Partition function of an Ising spin glass on the Frucht graph

Spins σ = ±1 on sites a to l have H = −ΣJσσ′ over 18 bonds.
J = 1: bh, ci, fg
J = −1: ab, bc, cd, ef, ej, fk, ij
J = 3: ah, dj
J = −3: ag, de, gk, hl, il, kl
Bound ln Z at kT = 3.

Bounds are rounded outwards (lower ones down, upper ones up), and the gaps between them come from the printed numbers.

As a trial state, keep only the tree ag, ah, bc, ci, de, dj, fk, gk, ij, il, kl. Correlations multiply along it, with t₁ = tanh(1/3) = 0.3215 and t₃ = tanh(1) = 0.7616, so the other bonds' J⟨σσ⟩ are: ab via gklic, t₁²t₃⁴; bh via cilkga, −t₁²t₃⁵; cd via ij, t₁²t₃; ef via djilk, t₁²t₃⁴; ej via d, t₃²; fg via k, t₁t₃; hl via agk, 3t₃⁴. Gibbs–Bogoliubov adds (t₁t₃ + t₃² + t₁²t₃ + 3t₃⁴ + 2t₁²t₃⁴ − t₁²t₃⁵)/T to 12 ln 2 + 7 ln cosh(1) + 4 ln cosh(1/3), so ln Z ≥ 12.224. Retuning the tree's correlations gives 12.609, with fk moving most, to −0.64.

If a random tree contains each bond with probability ρ, then H is the mean of tree models with couplings J/ρ, and convexity bounds ln Z from above. With the two trees
ag, ah, bc, ci, de, ef, ej, fg, hl, il, kl
ab, ag, bh, cd, de, dj, fk, gk, ij, il, kl
equally likely, ln Z ≤ 12 ln 2 + 5 ln cosh(2/3) + 4 ln cosh(1) + 2 ln cosh(2) ≤ 13.741. Weighting all spanning trees by Π|J| makes ρ = |J| times the effective resistance: it runs from about 0.35 on ej to about 0.82 on il. The unrounded values give 13.655.

Any n sites can hold Σρ ≤ n − 1, and within that limit the best ρ evens out |J|/ρ. Taking the densest part each time, and then contracting it, gives the bonds among a, g, h, k, l, with Σ|J| = 15 for four tree bonds; then de, dj, ej, with Σ|J| = 7 for two tree bonds; then il, with Σ|J| = 3 for one tree bond; then the rest, with Σ|J| = 9 for four tree bonds. So ln Z ≤ 12 ln 2 + 4 ln cosh(5/4) + 2 ln cosh(7/6) + ln cosh(1) + 4 ln cosh(3/4) ≤ 13.460, whatever the signs.

Splitting Z by the relative signs of some spins merges them into one, which feels the sum of their fields. Each line bounds one branch's ln Z with its own best ρ, after any constant ΣJσσ′/T among the merged spins.
a = h: field −3g − 3l; 1 + 11 ln 2 + 3 ln cosh(4/3) + 2 ln cosh(7/6) + ln cosh(1) + 3 ln cosh(2/3) + ln cosh(1/3) ≤ 12.990
a = −h: field −2b − 3g + 3l; −1 + 11 ln 2 + 3 ln cosh(4/3) + 2 ln cosh(7/6) + ln cosh(1) + 4 ln cosh(3/4) ≤ 11.346
a = h = k: field −f − 6g − 6l; 1 + 10 ln 2 + 2 ln cosh(2) + 2 ln cosh(7/6) + ln cosh(1) + 3 ln cosh(2/3) + ln cosh(1/3) ≤ 12.82441
a = h = −k: field f; 1 + 10 ln 2 + 2 ln cosh(7/6) + ln cosh(1) + 2 ln cosh(1/2) + 4 ln cosh(1/3) ≤ 9.95586
a = −h = k: field −2b − f − 6g; −1 + 10 ln 2 + ln cosh(2) + 2 ln cosh(7/6) + ln cosh(1) + 2 ln cosh(2/3) + 3 ln cosh(5/9) ≤ 9.67831
a = −h = −k: field −2b + f + 6l; −1 + 10 ln 2 + ln cosh(2) + 2 ln cosh(7/6) + ln cosh(1) + 4 ln cosh(2/3) + ln cosh(1/3) ≤ 9.70689
The table sums Z over these branches and those of further splits, giving each its own retuned tree for the lower bound. The spins are picked greedily for the upper bound, in an untimed search. Gaps are relative to ln Z − 12 ln 2, which by enumeration is 4.470.
spins merged | ln Z ≥ | ln Z ≤ | gap | time
ah | 12.636 | 13.167 | 12% | 0.2 s
ahk | 12.697 | 12.959 | 5.9% | 0.2 s
ahkg | 12.701 | 12.954 | 5.7% | 0.3 s
ahkgf | 12.717 | 12.959 | 5.4% | 0.6 s
ahkgfi | 12.734 | 12.972 | 5.3% | 1 s
ahkgfid | 12.782 | 12.826 | 0.98% | 2 s
ahkgfide | 12.787 | 12.799 | 0.27% | 1 s

Of three rings of 3 bonds, abh is frustrated; of one ring of 4 bonds, none is frustrated. Enumeration gives the levels −32 (×2), −30 (×2), −28 (×2), −26 (×8), … and ln Z = 12.788. Bethe's choice ρ = 1 gives 12.334, which the bounds already show to be too low. At other temperatures, without branching, ln Z is bounded as follows.
T | tree ≥ | exact | reweighted ≤
12 | 8.55 | 8.61 | 8.70
6 | 9.30 | 9.47 | 9.78
3/2 | 22.37 | 22.40 | 23.62
3/4 | 43.43 | 43.43 | 46.04